Consistent marginals for the spin-2 XXZ chain with a field along z and a Dzyaloshinskii–Moriya term

Each site n ∈ ℤ has a spin Sₙ of length 2 (ħ = 1), and

H = Σₙ [SˣₙSˣₙ₊₁ + SʸₙSʸₙ₊₁ + 0.25 SᶻₙSᶻₙ₊₁ − 2 Sᶻₙ + 0.5 (SᶻₙSˣₙ₊₁ − SˣₙSᶻₙ₊₁)].

Bound the ground-state energy per site, e, by requiring a cluster's density matrix to look translation invariant.

Gaps and percentages come from the printed, rounded numbers, unless stated otherwise.

On S₁S₂, sharing each term equally among its copies gives

K = Sˣ₁Sˣ₂ + Sʸ₁Sʸ₂ + (1/4) Sᶻ₁Sᶻ₂ − Sᶻ₁ − Sᶻ₂ + (1/2) (Sᶻ₁Sˣ₂ − Sˣ₁Sᶻ₂),

whose translates add up to H. The lowest of the 25 levels of K is −6.9987. So e ≥ −6.999 (bounds are verified and rounded outwards). Averaged over translations, the true state has the same reduced density matrix (marginal) on S₁ and S₂, and minimizing ⟨K⟩ under that condition raises the bound to −5.767. To see what matters, each row below requires one more operator to have the same mean on all its copies in the cluster. Each was picked for its gain and simplicity, from up to 13 tried at that step. Any last rows that gained almost nothing are left out.

operator | copies' means in the previous optimal density matrix | e ≥ | part of the full gain so far
Sˣₙ | 1.53, −1.53 | −6.088 | 74%

The multipliers of these conditions add terms that cancel between translates. Rounded, they give the certificate

K′ = Sˣ₁Sˣ₂ + Sʸ₁Sʸ₂ + 0.25 Sᶻ₁Sᶻ₂ − Sᶻ₁ − Sᶻ₂ + 0.5 (Sᶻ₁Sˣ₂ − Sˣ₁Sᶻ₂) + 0.3 Sˣ₁ − 0.3 Sˣ₂.

The lowest of the 25 levels of K′ is −6.1474. So e ≥ −6.148. The last row's −6.088 uses the multipliers before rounding, and the full −5.767 uses all the conditions, in separate certificates.

On S₁S₂S₃, equal shares give −5.660, and equal marginals on S₁S₂ and S₂S₃ give −5.247.

operator | copies' means in the previous optimal density matrix | e ≥ | part of the full gain so far | lost if only this row is dropped (from unrounded values)
Sᶻₙ | 0.91, 0.13, 0.91 | −5.525 | 33% | 49%
Sˣₙ(Sᶻₙ₊₁)³ | 0.75, 2.77 | −5.511 | 36% | 0.7%
SᶻₙSˣₙ₊₁ | −0.98, −0.07 | −5.487 | 42% | 13%
Sˣₙ | 0.21, 0.02, −0.24 | −5.408 | 61% | 35%
(Sᶻₙ)² | 1.12, 1.56, 1.12 | −5.315 | 84% | 21%
SᶻₙSˣₙ₊₁ − SˣₙSᶻₙ₊₁ | −0.39, −0.57 | −5.293 | 89% | 5%
(Sᶻₙ)²Sˣₙ₊₁ | −0.33, −0.13 | −5.287 | 90% | 1%

Rounded, the multipliers of these conditions give

K″ = 0.5 (Sˣ₁Sˣ₂ + Sʸ₁Sʸ₂) + 0.5 (Sˣ₂Sˣ₃ + Sʸ₂Sʸ₃) + 0.125 Sᶻ₁Sᶻ₂ + 0.125 Sᶻ₂Sᶻ₃ − 0.31 Sᶻ₁ − 1.4 Sᶻ₂ − 0.29 Sᶻ₃ + 0.48 (Sᶻ₁Sˣ₂ − Sˣ₁Sᶻ₂) + 0.02 (Sᶻ₂Sˣ₃ − Sˣ₂Sᶻ₃) − 0.03 Sˣ₁(Sᶻ₂)³ + 0.03 Sˣ₂(Sᶻ₃)³ − 0.48 Sᶻ₁Sˣ₂ + 0.48 Sᶻ₂Sˣ₃ + 0.38 Sˣ₁ + 0.03 Sˣ₂ − 0.41 Sˣ₃ − 0.16 (Sᶻ₁)² + 0.35 (Sᶻ₂)² − 0.19 (Sᶻ₃)² − 0.05 (Sᶻ₁)²Sˣ₂ + 0.05 (Sᶻ₂)²Sˣ₃.

The lowest of the 125 levels of K″ is −5.3026. So e ≥ −5.303. The last row's −5.287 uses the multipliers before rounding, and the full −5.247 uses all the conditions, in separate certificates.

Matrix-product states of bond dimension χ give e ≤ −5.021 (χ = 2), −5.122 (χ = 4), −5.158 (χ = 8) and −5.159 (χ = 16 to 32). The best product state found has −4.800, so the correlation energy is about 0.359. The table's three lower bounds impose no condition, equal means for the terms of H, and equal marginals. The gap from the third to −5.159 is given relative to the correlation energy.

cluster | states | no condition | terms of H | marginals | gap | time
S₁S₂ | 25 | −6.999 | −6.999 | −5.767 | 169% | 0.2 s
S₁S₂S₃ | 125 | −5.660 | −5.525 | −5.247 | 25% | 0.2 s

Hence −5.247 ≤ e ≤ −5.159. The lower bound comes from the marginals on S₁S₂S₃, by a separate certificate that is not printed. On S₁S₂S₃, operators outside H close 76% of the gap left at −5.525.

uncertified mean (a selection) | optimum on 2 spins | on 3 | trial state
SˣₙSˣₙ₊₁ + SʸₙSʸₙ₊₁ | −3.832 | −3.734 | −3.524
SᶻₙSᶻₙ₊₁ | −0.589 | 0.144 | 0.181
Sᶻₙ | 0.517 | 0.713 | 0.701
SᶻₙSˣₙ₊₁ − SˣₙSᶻₙ₊₁ | −1.504 | −0.244 | −0.557

The optimum has entropy under 0.01 bits on S₁S₂ but 1.93 on S₁, a drop that no translation-invariant state can have. On S₁S₂S₃ the drop is 1.2 bits.

With coefficient g on O = SᶻₙSˣₙ₊₁ − SˣₙSᶻₙ₊₁, equal marginals within S₁S₂S₃ and freshly optimized trial states with χ ≤ 16 give:

g | e ≥ | e ≤ | product state | gap | ⟨O⟩ at the optimum | in the trial state
0.25 | −5.223 | −5.060 | −4.800 | 63% | 0.000 | −0.247
0.5 | −5.247 | −5.159 | −4.800 | 25% | −0.244 | −0.557
0.75 | −5.449 | −5.351 | −4.800 | 18% | −1.502 | −1.019
1 | −5.992 | −5.870 | −5.369 | 24% | −2.903 | −3.076
1.5 | −7.796 | −7.507 | −6.907 | 48% | −3.932 | −3.399